Cutting planes from counting electrons and coupling spins: 10 electrons in 8 orbitals of the singlet [N]N with its N1–N2 bond stretched to 2.75 Å

The singlet H₂N₂ (SMILES [N]N, with its heavy atoms numbered from the left), with its N1–N2 bond stretched from 1.19 to 2.75 Å. It lies in the yz plane. Bond lengths in Å: N2–H3, N2–H4 1.06. We keep 10 electrons in 8 localized RHF/6-31G orbitals, and freeze the other 6. Filled in the mean field: 1 = σ(H3–N2–H4), 2 = s(N2), 3 = s(N1), 4 = px(N2), 5 = py(N1). Empty: 6 = px(N1), 7 = σ*(N2–H3), 8 = σ*(N2–H4).

H = Σ h_pq E_pq + ½ Σ (pq|rs)(E_pq E_rs − δ_qr E_ps), where E_pq = a_p†a_q + b_p†b_q, and a and b annihilate up and down electrons. Our bounds are for this finite model, defined by these rounded integrals, with h_pq = h_qp, (pq|rs) = (qp|rs) = (rs|pq) and all others zero. Repulsion integrals under 5 were replaced by their mean field. All energies are in millihartree.
h11 = −3842, h22 = −4451, h33 = −4051, h44 = −3858, h55 = −3567, h66 = −3600, h77 = −2999, h88 = −2999, h15 = 4, h17 = −453, h18 = 453, h23 = −23, h27 = −286, h28 = −286, h37 = −16, h38 = −16, h46 = 26, h78 = 68
(11|11) = 570, (11|22) = 542, (11|33) = 169, (11|44) = 522, (11|55) = 170, (11|66) = 171, (11|77) = 534, (11|88) = 534, (22|22) = 588, (22|33) = 214, (22|44) = 590, (22|55) = 212, (22|66) = 214, (22|77) = 511, (22|88) = 511, (33|33) = 697, (33|44) = 185, (33|55) = 675, (33|66) = 684, (33|77) = 163, (33|88) = 163, (44|44) = 648, (44|55) = 186, (44|66) = 188, (44|77) = 500, (44|88) = 500, (55|55) = 707, (55|66) = 644, (55|77) = 164, (55|88) = 164, (66|66) = 727, (66|77) = 165, (66|88) = 165, (77|77) = 653, (77|88) = 408, (88|88) = 653
(12|12) = 115, (14|14) = 23, (17|17) = 107, (18|18) = 107, (23|23) = 7, (24|24) = 111, (27|27) = 60, (28|28) = 60, (35|35) = 138, (36|36) = 140, (47|47) = 24, (48|48) = 24, (56|56) = 36, (78|78) = 18
(11|17) = 51, (11|18) = −51, (11|27) = 43, (11|28) = 43, (11|46) = −18, (11|78) = −25, (22|17) = 93, (22|18) = −93, (22|23) = 5, (22|27) = 68, (22|28) = 68, (22|46) = −20, (22|78) = −30, (33|17) = 15, (33|18) = −15, (33|23) = −6, (33|27) = −6, (33|28) = −6, (33|37) = 7, (33|38) = 7, (33|46) = 19, (44|17) = 98, (44|18) = −98, (44|27) = 81, (44|28) = 81, (44|46) = −24, (44|78) = −25, (55|17) = 15, (55|18) = −15, (55|27) = −6, (55|28) = −6, (55|37) = 5, (55|38) = 5, (55|46) = 18, (66|17) = 16, (66|18) = −16, (66|27) = −5, (66|28) = −5, (66|37) = 5, (66|38) = 5, (66|46) = 21, (77|12) = 93, (77|17) = −15, (77|18) = −85, (77|27) = 43, (77|28) = 44, (77|46) = −18, (77|78) = −15, (88|12) = −93, (88|17) = 85, (88|18) = 15, (88|27) = 44, (88|28) = 43, (88|46) = −18, (88|78) = −15
(12|17) = −26, (12|18) = −26, (12|27) = 29, (12|28) = −29, (14|47) = 12, (14|48) = −12, (17|18) = −32, (17|27) = 50, (17|28) = 19, (17|46) = −5, (17|78) = −22, (18|27) = −19, (18|28) = −50, (18|46) = 5, (18|78) = 22, (24|26) = −5, (24|47) = 33, (24|48) = 33, (27|28) = 5, (27|46) = −5, (28|46) = −5, (34|36) = 5, (47|48) = 7

How far can a lower bound on the energy E of the lowest singlet be raised by linear inequalities that can be derived by hand, with no new matrix conditions? The variational 2-RDM (two-electron reduced density matrix) lower bound, or bootstrap, is a semidefinite program. Its unknowns are the one- and two-body moments (expectation values), and it minimizes ⟨H⟩ under conditions that the true state meets. The moments that it finds, the minimizer, need not be those of any state. They can be taken real, and averaged over spin rotations and the changes of orbitals' signs that leave H unchanged. We start with the sum rules ⟨N⟩ = 10, ⟨E_pq N⟩ = 10⟨E_pq⟩ and ⟨S²⟩ = 0, and with ⟨O†O⟩ ≥ 0 for every O that removes two electrons (the P condition), adds two (Q) or moves one (G). At each step we try several further conditions, and keep the cheapest that gains at least half as much as the best.

For orbital 1, say, n1 = E11, m1 = 2 − n1, q1 = n1 − 1, S1 is its spin, and z1, s1 and d1 project on zero, single and double occupation. A configuration lists the number of electrons in each orbital. The upper bound comes from a truncated configuration-interaction (CI) trial state, here CISD (up to two electrons moved from 22221100), at −23316.616. Its main configurations, with their weights rounded down, are 22221100 98.4%, 02221120 0.42%, 02221102 0.42%, 11221120 0.17%, 11221102 0.17%, 11221111 0.07%. We build several such states with the help of full CI, which is affordable here, and pick one with a small error. Full CI also guides the search, by showing how much is left to gain. Numbers are computed in floating point unless they are called proved. Proved bounds are rounded outwards. Unproved energies and gains can be off by 1 in their last digit, as we round them so that they add up. Working uses the printed numbers, an expectation value given without working uses the unrounded moments, and a 0 may be a small number rounded.

Step 1. P, Q and G give −23321.945, which leaves a gap of 5.329. We show a few of the moments, rounded, in units of 10⁻⁴. We mostly pick ones that differ a lot from the trial state's, or that a test below depends on.
moment | meaning | trial state | minimizer
d8 | σ*(N2–H4) doubly occupied | 68 | 101
s5 | py(N1) singly occupied | 9999 | 7680
s6 | px(N1) singly occupied | 9999 | 7718
q5q6 | excess electrons in py(N1) times excess electrons in px(N1) | 0 | −2264
S4·S6 | spin correlation of px(N2) and px(N1) | 0 | −391
S5·S8 | spin correlation of py(N1) and σ*(N2–H4) | 0 | −65
E65² | a pair from py(N1) to px(N1) | 0 | −1990
Against the trial state, the minimizer changes the terms of H that move no electrons by +13.35. Among the others, it saves most on moving a pair from py(N1) to px(N1) (−7.16), then a pair from σ(H3–N2–H4) to σ*(N2–H3) (−2.55), then a pair from σ(H3–N2–H4) to σ*(N2–H4) (−2.55).

To find the numbered tests, we scan thousands of simple inequalities at the minimizer, and pick a few that it breaks, favouring short ones with a large estimated gain.

(1) An odd number of electrons in py(N1) and px(N1) leaves a net spin. With Y = q5 + q6 − 1 and T = 2 S4 + S5 + S6, Y + 2Tz is odd, so its square is at least 1, and averaging over rotations gives 3Y² + 4T² ≥ 3.
⟨Y²⟩ = ⟨3 − 2 q5 − 2 q6 − s5 − s6 + 2 q5q6⟩ = 30000 − 2(727) − 2(−204) − 7680 − 7718 + 2(−2264) = 9028
⟨T²⟩ = ⟨3 s4 + ¾ s5 + ¾ s6 + 4 S4·S5 + 4 S4·S6 + 2 S5·S6⟩ = 3(560) + ¾(7680) + ¾(7718) + 4(−143) + 4(−391) + 2(−5409) = 274.5
⟨3Y² + 4T² − 3⟩ = 3(9028) + 4(274.5) − 30000 = −1818, which is impossible. The trial state gives 0.1.

(2) The spin of σ*(N2–H4) can't pair fully with py(N1) and px(N1) at once. They have spin j ≤ 1, and its product with a spin ½ is at least −(j + 1)/2. So S8·(S5 + S6) ≥ −s8.
⟨s8 + S5·S8 + S6·S8⟩ = 36 + (−65) + (−15) = −44, which is impossible. The trial state gives 13.5. Mixing in 44/57.5 ≈ 77% of the trial state would repair it, so alone it can close at most that much of the gap.

(3) X = q5 + q6, the electrons in py(N1) and px(N1) less 2, takes integer values, so X² ≥ X.
⟨X⟩ = ⟨q5 + q6⟩ = 727 + (−204) = 523
⟨X²⟩ = ⟨2 − s5 − s6 + 2 q5q6⟩ = 20000 − 7680 − 7718 + 2(−2264) = 74
⟨½X(X − 1)⟩ = ½(74) − ½(523) = −224.5, which is impossible. The trial state gives 0.

A condition's cost is its number of Lagrange multipliers: one for an equation or inequality, and r(r + 1)/2 for each spin block with r rows, which makes 6304 for P, Q and G. Its gain is the rise in the bound when we add it and solve again.
condition | cost | gain
(1) alone | 1 | 2.455
(2) alone | 1 | 0.396
(3) alone | 1 | 3.555
(1), (2) and (3) | 3 | 3.608
(3) for every choice of orbitals | 28 | 3.555
(1) for every choice of orbitals | 168 | 2.571
(2) for every choice of orbitals | 168 | 0.804
We keep (3) alone, and the gap falls to 1.774.

Step 2.
moment | meaning | trial state | minimizer
s5 | py(N1) singly occupied | 9999 | 7270
z4 | px(N2) empty | 7 | 19
q5q6 | excess electrons in py(N1) times excess electrons in px(N1) | 0 | −2671
S2·S4 | spin correlation of s(N2) and px(N2) | 0 | 9
E65² | a pair from py(N1) to px(N1) | 0 | −2476

(4) W = S4·S6 − 2 S2·S4 vanishes unless px(N2) has an unpaired electron. If only orbital 6 has one too, W ≥ −¾, and if only 2 has, W ≥ −½. If both have, W is −¼ in the quartet and ¼ ± ½√7 in the doublets. So, rounding down, W ≥ −(9/8) s4.
⟨(9/8) s4 + S4·S6 − 2 S2·S4⟩ = (9/8)(15) + (−23) − 2(9) ≈ −24.1, which is impossible. The trial state gives 1.

(5) The spin of s(N2) can couple to px(N2) only while that holds one electron, and S2·S4 is −¾ in a singlet and ¼ in a triplet. So S2·S4 ≤ ¼ s4.
⟨¼ s4 − S2·S4⟩ = ¼(15) − 9 = −5.25, which is impossible. The trial state gives 0.2.

(6) X = q5 + q6 − m3, the electrons in s(N1), py(N1) and px(N1) less 4, takes integer values, so X² ≥ X.
⟨X⟩ = ⟨q5 + q6 − m3⟩ = 1055 + (−1012) − 16 = 27
⟨X²⟩ = ⟨2 + m3 + 2 z3 − s5 − s6 − 2 m3q5 − 2 m3q6 + 2 q5q6⟩ = 20000 + 16 + 2(8) − 7270 − 7346 − 2(16) − 2(16) + 2(−2671) = 10
⟨½X(X − 1)⟩ = ½(10) − ½(27) = −8.5, which is impossible. The trial state gives 0.

condition | cost | gain
(4) alone | 1 | 0.046
(5) alone | 1 | 0.021
(6) alone | 1 | 0.084
(1) alone | 1 | 0.053
(4), (5) and (6) | 3 | 0.155
(5) for every choice of orbitals | 56 | 0.023
(6) for every choice of orbitals | 56 | 0.084
(1) for every choice of orbitals | 168 | 0.080
(4) for every choice of orbitals | 336 | 0.049
The last addition has cut the gain of (1) from 2.455 to 0.053. We keep (6) alone, and the gap falls to 1.690.

Step 3.
moment | meaning | trial state | minimizer
s5 | py(N1) singly occupied | 9999 | 9557
s6 | px(N1) singly occupied | 9999 | 9548
z4 | px(N2) empty | 7 | 17
S4·S6 | spin correlation of px(N2) and px(N1) | 0 | −25
E65² | a pair from py(N1) to px(N1) | 0 | −432

(7) The spin of px(N2) can't pair fully with σ(H3–N2–H4) and px(N1) at once. They have spin j ≤ 1. So S4·(S1 + S6) ≥ −s4.
⟨s4 + S1·S4 + S4·S6⟩ = 11 + (−5) + (−25) = −19, which is impossible. The trial state gives 1.

condition | cost | gain
(7) alone | 1 | 0.038
(1) alone | 1 | 0.010
(7) for every choice of orbitals | 168 | 0.041
(1) for every choice of orbitals | 168 | 0.041
We keep (7) alone, and the gap falls to 1.652.

Step 4.
moment | meaning | trial state | minimizer
s5 | py(N1) singly occupied | 9999 | 9832
s6 | px(N1) singly occupied | 9999 | 9836
z4 | px(N2) empty | 7 | 17
q5q6 | excess electrons in py(N1) times excess electrons in px(N1) | 0 | −159
E71² | a pair from σ(H3–N2–H4) to σ*(N2–H3) | −1293 | −1367
Against the trial state, the minimizer changes the terms of H that move no electrons by +2.98. Among the others, it saves most on moving a pair from σ(H3–N2–H4) to σ*(N2–H3) (−0.79), then a pair from σ(H3–N2–H4) to σ*(N2–H4) (−0.79), then a pair from py(N1) to px(N1) (−0.56).

(8) W = S4·S5 − 3 S2·S4 vanishes unless px(N2) has an unpaired electron. If only orbital 5 has one too, W ≥ −¾, and if only 2 has, W ≥ −¾. If both have, W is −½ in the quartet and ½ ± ½√13 in the doublets. So, rounding down, W ≥ −(11/8) s4.
⟨(11/8) s4 + S4·S5 − 3 S2·S4⟩ = (11/8)(10) + (−6) − 3(7) = −13.25, which is impossible. The trial state gives 0.5.

(9) An odd number of electrons in s(N2), py(N1) and px(N1) leaves a net spin. With Y = m2 − q5 − q6 − 1 and T = S2 − 2 S4 − S5 − S6, Y + 2Tz is odd, so 3Y² + 4T² ≥ 3.
⟨Y²⟩ = ⟨3 − m2 + 2 q5 + 2 q6 + 2 z2 − s5 − s6 − 2 m2q5 − 2 m2q6 + 2 q5q6⟩ = 30000 − 79 + 2(40) + 2(−27) + 2(15) − 9832 − 9836 − 2(46) − 2(−21) + 2(−159) = 9941
⟨T²⟩ = ⟨¾ s2 + 3 s4 + ¾ s5 + ¾ s6 − 4 S2·S4 − 2 S2·S5 − 2 S2·S6 + 4 S4·S5 + 4 S4·S6 + 2 S5·S6⟩ = ¾(48) + 3(10) + ¾(9832) + ¾(9836) − 4(7) − 2(7) − 2(−15) + 4(−6) + 4(−6) + 2(−7363) = 31
⟨3Y² + 4T² − 3⟩ = 3(9941) + 4(31) − 30000 = −53, which is impossible. The trial state gives 16.8. So alone it can close at most 53/69.8 ≈ 76% of the gap.

condition | cost | gain
(8) alone | 1 | 0.013
(9) alone | 1 | 0.011
(1) alone | 1 | 0.004
(8) and (9) | 2 | 0.017
(1) for every choice of orbitals | 168 | 0.007
(8) for every choice of orbitals | 336 | 0.031
We keep (8) and (9), and the gap falls to 1.635.

In one more step we solve with 6 conditions, but the one that we would keep narrows the gap by under 1%. We stop without it.

Erdahl's T1 condition is ⟨O†O + OO†⟩ ≥ 0 for any sum O of products of three annihilators. The three-body terms cancel. T2 is like T1, but for products of a creator followed by two annihilators. T2′ extends T2 by letting each of its two squares add its own single annihilators, on any of the same orbitals, to O.
These four additions cost 5, and close 69% of the gap. Leaving out each addition in turn would lose 0.000, 0.115, 0.040 and 0.017. So (3) could now be dropped. For comparison, P, Q and G would leave 0.678 with all of T1 at a cost of 15792, or 0.189 with all of T2′ at a cost of 164856. On top of all of T2′, our inequalities would still gain 0.013, so it doesn't imply them all.

For the conditions that we kept, the Lagrange multipliers write H as a constant plus terms with nonnegative expectation values (a sum-of-squares certificate, too long to print). Rounding them and the trial state, checking in exact arithmetic and rounding the result outwards proves −23318.251 ≤ E ≤ −23316.615.
Evaluating the certificate in the trial state shows where the remaining gap is, rounded so as to add up: 0.237 in P, 0.355 in Q, 1.033 in G, 0.001 in (6), 0.004 in (7) and 0.005 in (8) and (9). The other condition has under 0.001. Full CI gives −23316.785, so 0.169 of the gap is the trial state's own error.